Barta's bound for the Heisenberg model on a 9-site fragment of the body-centred cubic lattice

For 9 spins 1/2, H = Σ Sᵢ·Sⱼ over 12 bonds: 1–2, 1–3, 2–4, 2–5, 2–6, 3–5, 3–6, 3–7, 4–8, 5–8, 6–8, 8–9. Bound the lowest energy E with total Sᶻ = 3/2, and the step from E to the lowest energy with Sᶻ = 5/2.

Bounds are rounded outwards (lower ones down, upper ones up) unless marked “about”. Errors and the step's range come from the printed bounds.

Rotating the sublattice {2,3,8} by π about z (Marshall) makes every exchange element −1/2, so E ≥ min Hψ/ψ for any ψ > 0 on the 84 configurations with 3 spins down. By Lieb–Mattis the ground state has spin (6 − 3)/2 = 3/2, so E is its energy. If a counts antiparallel bonds, ψ = 1 has Hψ/ψ = 3 − a. As a is at most 12 and averages 12×2×3×6/(9×8) = 6, −9 ≤ E ≤ −3.000.

Take ψ = tᵃ with t = 1.31. Exchanging an antiparallel bond's spins adds −½t^(the change in a) to the diagonal energy. The worst configuration at each a:
a | configurations | down spins of the worst | Hψ/ψ
12 | 1 | {2,3,8} | −3 − ½(2t⁻³ + 4t⁻⁴ + 6t⁻⁵) ≥ −4.902
9 | 2 | {2,7,8} | −1.5 − ½(t³ + t⁻² + 5t⁻³ + 2t⁻⁴) ≥ −4.368
8 | 6 | {1,3,8} | −1 − ½(t⁴ + 3t⁻¹ + t⁻² + 3t⁻³) ≥ −4.577
7 | 20 | {3,5,8} | −0.5 − ½(t⁵ + 2 + 4t⁻¹) ≥ −4.956
6 | 24 | {2,5,6} | −½(2t² + 4t) ≥ −4.337
5 | 20 | {1,2,5} | 0.5 − ½(2t³ + 2t² + t) ≥ −4.120
4 | 9 | {1,2,4} | 1 − ½(2t⁴ + 2t³) ≥ −4.194
3 | 2 | {1,3,7} | 1.5 − ½(t⁴ + 2t³) ≥ −2.221
So E ≥ −4.956. Raising t worsens the row a = 7, and lowering it a = 12. Numerically, those values of a hold 20% and 50% of the true state's weight.

For comparison, H is the sum of the stars of 4 bonds around {2,3,8}, with the minima −(4 + 2)/4, so E ≥ −3×1.5 = −4.5.

The eigenvector certifies −4.39132 ≤ E ≤ −4.39131. Barta's and Rayleigh's bounds, each optimized, with parameters counted after symmetry and errors relative to that upper end:
  tᵃ (1 parameter): −4.929 (12%) and −4.146 (5.6%)
  a factor per bond and site (9 parameters): −4.509 (2.7%) and −4.352 (0.90%)
  + pairs at distance 2 (15 parameters): −4.445 (1.2%) and −4.379 (0.28%)
  + all pairs (16 parameters): −4.444 (1.2%) and −4.379 (0.28%)
Rayleigh's best t is about 1.487, and at its unrounded value Barta's bound is about −7.2.

With 2 spins down, such functions give [−2.66027, −2.66025]. So by them alone the step lies between −2.66027 + 4.379 = 1.71873 and −2.66025 + 4.444 = 1.78375. That sector's eigenvector certifies [−2.66026, −2.66025], and the two eigenvectors narrow the difference to [1.73105, 1.73107].